Entropy of a five-colour plaquette model on the square lattice

Each site of the infinite square lattice has one of the colours a, b, c, d, e. Counting the distinct colours in it, each 2×2 block has Boltzmann weight 1 with three colours; and is otherwise forbidden. Bound κ = lim Z^(1/N), where Z sums these weights on a rectangle of N sites with free boundaries. The entropy per site is ln κ.

Bounds are rounded outwards (lower ones down, upper ones up). Gaps and percentages come from the printed numbers.

Let λₙ and μₙ be the growth factors of Z per row on an open strip and on a cylinder, with rows of n sites. Building Z column by column instead uses a matrix S that is symmetric, because the weights are mirror symmetric. Rayleigh's principle for S, with half of a strip as trial vector, gives κ^(n−m) ≥ λₙ/λₘ for odd m < n, and tr Sⁿ gives κⁿ ≤ μₙ for even n (Calkin–Wilf).

Each growth factor is the top eigenvalue of a transfer matrix T. Rows equivalent under spatial symmetry or any permutation of the states form one class. Entry (i, j) sums the weights of all rows of class j that can follow one of class i. Rows that are forbidden, or that nothing can follow, are left out.

Strip of 1, on a alone: λ₁ = 5.
Strip of 2, on aa, ab: T = [0 12; 3 12], so λ₂ = 6 + 6√2 ≈ 14.485. Closing it changes nothing, so μ₂ = λ₂.
Strip of 3, on aaa, aab, aba, abc: T = [0 0 12 24; 0 9 6 21; 3 12 12 18; 2 14 6 23] maps (23, 22, 27, 27) to (972, 927, 1143, 1137), so 1137/27 ≤ λ₃ ≤ 1143/27. Numerically, λ₃ ≈ 42.163.
Cylinder of 3, on aaa, aab, abc: T = [0 0 24; 0 6 12; 2 12 14], so μ₃ = 24.
Strip of 4, on aaaa, aaab, aaba, aabb, aabc, abab, abac, abba, abbc, abca, abcd: T = [0 0 0 0 0 12 48 0 0 24 24; 0 0 9 0 18 6 33 0 0 12 30; 0 9 3 0 6 6 30 3 15 12 24; 0 0 0 0 0 0 18 6 21 12 24; 0 6 2 0 13 4 23 6 15 13 26; 3 12 12 0 24 12 36 6 6 0 24; 2 11 10 3 23 6 32 3 11 14 20; 0 0 6 6 36 6 18 0 0 12 24; 0 0 10 7 30 2 22 0 0 13 24; 2 8 8 4 26 0 28 4 13 14 28; 1 10 8 4 26 4 20 4 12 14 32] maps (42, 40, 39, 29, 39, 48, 48, 38, 38, 47, 47) to (5136, 4899, 4815, 3582, 4752, 5898, 5852, 4656, 4654, 5810, 5806), so 4752/39 ≤ λ₄ ≤ 5810/47. Numerically, λ₄ ≈ 122.70.
Cylinder of 4, on aaaa, aaab, aabb, aabc, abab, abac, abcd: T = [0 0 0 0 12 48 24; 0 9 0 12 6 27 18; 0 0 6 24 0 6 12; 0 4 4 27 0 14 16; 3 24 0 0 12 36 24; 2 18 2 28 6 25 6; 1 12 4 32 4 6 24] maps (47, 37, 20, 29, 54, 42, 38) to (3576, 2823, 1524, 2207, 4101, 3214, 2879), so 2879/38 ≤ μ₄ ≤ 3214/42. Numerically, μ₄ ≈ 76.160.

Each eigenvalue lies between a Rayleigh quotient and the largest ratio (Tv)ᵢ/vᵢ of a positive vector (Collatz–Wielandt), and what follows uses those enclosures unrounded, or the exact values. The table takes the best m, and gives the least gap so far in ln κ over the entropy, Δ ≈ 1.07 per site. The time at n = 5 includes finding μ₅.
n | m | κ ≥ | κ ≤ | gap/Δ | time
2 | 1 | 2.8970 | 3.8060 | 26% | <0.01 s
3 | 1 | 2.9038 | – | 25% | <0.01 s
4 | 3 | 2.9101 | 2.9542 | 1.4% | 0.01 s
5 | 3 | 2.9102 | – | 1.4% | 0.04 s
6 | 5 | 2.9103 | 2.9126 | 0.074% | 0.2 s
7 | 5 | 2.9103 | – | 0.074% | 0.3 s
8 | 7 | 2.91038 | 2.91052 | 0.0045% | 14 s

Parity matters here: λ₃/λ₂ = 2.91072 exceeds κ and μ₃^(1/3) = 2.884 is below κ.

Altogether 1.068283 ≤ ln κ ≤ 1.068332. Averaging each interaction independently, like Pauling, gives κ ≈ 5 × 72/125 = 2.8800, whose logarithm lies 0.98% of Δ below the lower bound.